Two qubits with ZZ coupling, and one mode with anisotropic coupling

With Pauli matrices X, Y, Z and an untruncated oscillator a, in units of a's quantum,
H = 0.5(Z₁ + Z₂) − 0.5Z₁Z₂ + a†a + [(0.8X₁ − 0.4iY₁)a† + h.c.].
Bound the ground energy E from below, by sums of squares and by constraints on the ground state's moments.

Bounds are rounded outwards (lower ones down, upper ones up). Gaps and percentages come from the printed numbers, unless stated otherwise.

H is real and commutes with Z₂ and Z₁(−1)^(a†a). A Ritz state with up to 8 quanta gives E ≤ −1.5979675, which is S ≈ 0.0980 below the uncoupled level at −1.500. Dropping the square A†A with A = 0.8X₁ − 0.4iY₁ + a leaves −0.8 − 0.14Z₁ + 0.5Z₂ − 0.5Z₁Z₂, so E ≥ −1.6600, a gap of 0.63 S.

Any other squares A†A may be dropped too, if what remains acts on the qubits alone. Letting A combine a, a† and qubit operators of the same symmetry gives −1.6034, closing 91% of that gap. Further terms in A, the best pair first, with the runners-up in brackets:
Z₁a and Z₁a†: −1.5996, 97% closed (in their place, the pair with Z₁Z₂a would reach about −1.5996 and that with Z₂a −1.6034).

Pruned and rounded, such a certificate is H = R + Σ Qᵢⱼvᵢ†vⱼ, with Q positive semidefinite and given by its lower triangle:
v = (X₁, iY₁, a, a†, Z₁a, Z₁a†),
Q = [0.543; −0.508, 0.543; 0.364, −0.236, 0.491; 0.036, −0.036, 0, 0.009; −0.236, 0.364, 0.008, 0, 0.491; −0.036, 0.036, 0, −0.008, 0, 0.009].
Expanding reproduces H's terms with oscillators, here up to adjoints:
X₁a: 0.364 + 0.036 + 0.364 + 0.036 = 0.8
iY₁a: 0.236 − 0.036 + 0.236 − 0.036 = 0.4
a†a: 0.491 + 0.009 + 0.491 + 0.009 = 1
Z₁a†a: 2·0.008 − 2·0.008 = 0
What remains is R = −1.104 − 0.5(Z₁ − Z₂) − 0.5Z₁Z₂, whose lowest eigenvalue gives E ≥ −1.604. This short version closes 90% of the first gap.

Allowing every A that is linear in the oscillator is the same as minimizing ⟨H⟩ over moments of degree 2 with all ⟨A†A⟩ ≥ 0, and gives −1.5996. An eigenstate also has ⟨[H, O]⟩ = 0, which that optimum violates. Of the most violated cases, these four gain most, with shares from unrounded bounds:
[H, X₁a] = −0.8 − 0.4Z₁ − X₁a + iY₁a − iY₁Z₂a + 0.8(Z₁a² − Z₁a†a) has the mean 0.0048. Imposed alone, it closes 1.1% of what is left.
[H, X₁Z₂a] = −0.8Z₂ − 0.4Z₁Z₂ − iY₁a − X₁Z₂a + iY₁Z₂a + 0.8(Z₁Z₂a² − Z₁Z₂a†a) has the mean −0.0048. Imposed alone, it closes 1.1% of what is left.
[H, iY₁Z₂a] = −0.4Z₂ − 0.8Z₁Z₂ − X₁a + X₁Z₂a − iY₁Z₂a − 1.6(Z₁Z₂a² + Z₁Z₂a†a) has the mean −0.0048. Imposed alone, it closes under 1% of what is left.
[H, iY₁a] = −0.4 − 0.8Z₁ + X₁a − iY₁a − X₁Z₂a − 1.6(Z₁a² + Z₁a†a) has the mean 0.0048. Imposed alone, it closes under 1% of what is left.
A ground state has ⟨O†[H, O]⟩ ≥ 0 as well, since O cannot lower its energy. One case limits the fourth moment:
O = a²: ⟨1.6X₁a†²a − 0.8iY₁a†²a + 2a†²a²⟩ ≤ 0.

In the table O runs over the products whose commutator fits the degree, and ⟨Oᵢ†[H, Oⱼ]⟩ is a positive matrix.
constraints | moments | lower bound | gap/S | time
degree 2: squares | 15 | −1.5996 | 0.017 | 10 ms
and [H, O] | 15 | −1.59885 | 0.0090 | 20 ms
and O†[H, O] | 15 | −1.59885 | 0.0090 | 40 ms
degree 4: squares alone | 35 | −1.5996 | 0.017 | 30 ms
and O†[H, O] for O = a² | 35 | −1.597988 | 2.1e-4 | 30 ms
and [H, O] | 35 | −1.597980 | 1.3e-4 | 30 ms
and O†[H, O] | 35 | −1.5979714* | 4.0e-5 | 80 ms
*Proved, but the solver was too inaccurate to tell whether these constraints give more.
Squares of degree 4 alone gain nothing, as their quartic terms cannot cancel. The solver's residuals are bounded with the ground state's ‖aᵏψ‖ ≤ 1.2ᵏ, which follows from taking those powers for O. Maximizing ⟨H⟩ under the last row's constraints gives E ≤ −1.5979651 with no trial state.

With ⟨H⟩ held below the Ritz bound, the sixth row encloses these moments of the equal mixture of ground states:
moment | first row's optimum (uncertified) | proved
⟨Z₁⟩ | −0.886 | [−0.8888, −0.8886]
⟨Z₂⟩ | −1.000 | [−1.0000, −0.9999]
⟨Z₁Z₂⟩ | 0.886 | [0.8886, 0.8888]
⟨X₁a⟩ | −0.313 | [−0.3028, −0.3025]
⟨iY₁a⟩ | 0.172 | [0.1668, 0.1669]
⟨a²⟩ | 0.319 | [0.3088, 0.3090]
⟨a†a⟩ | 0.150 | [0.1414, 0.1416]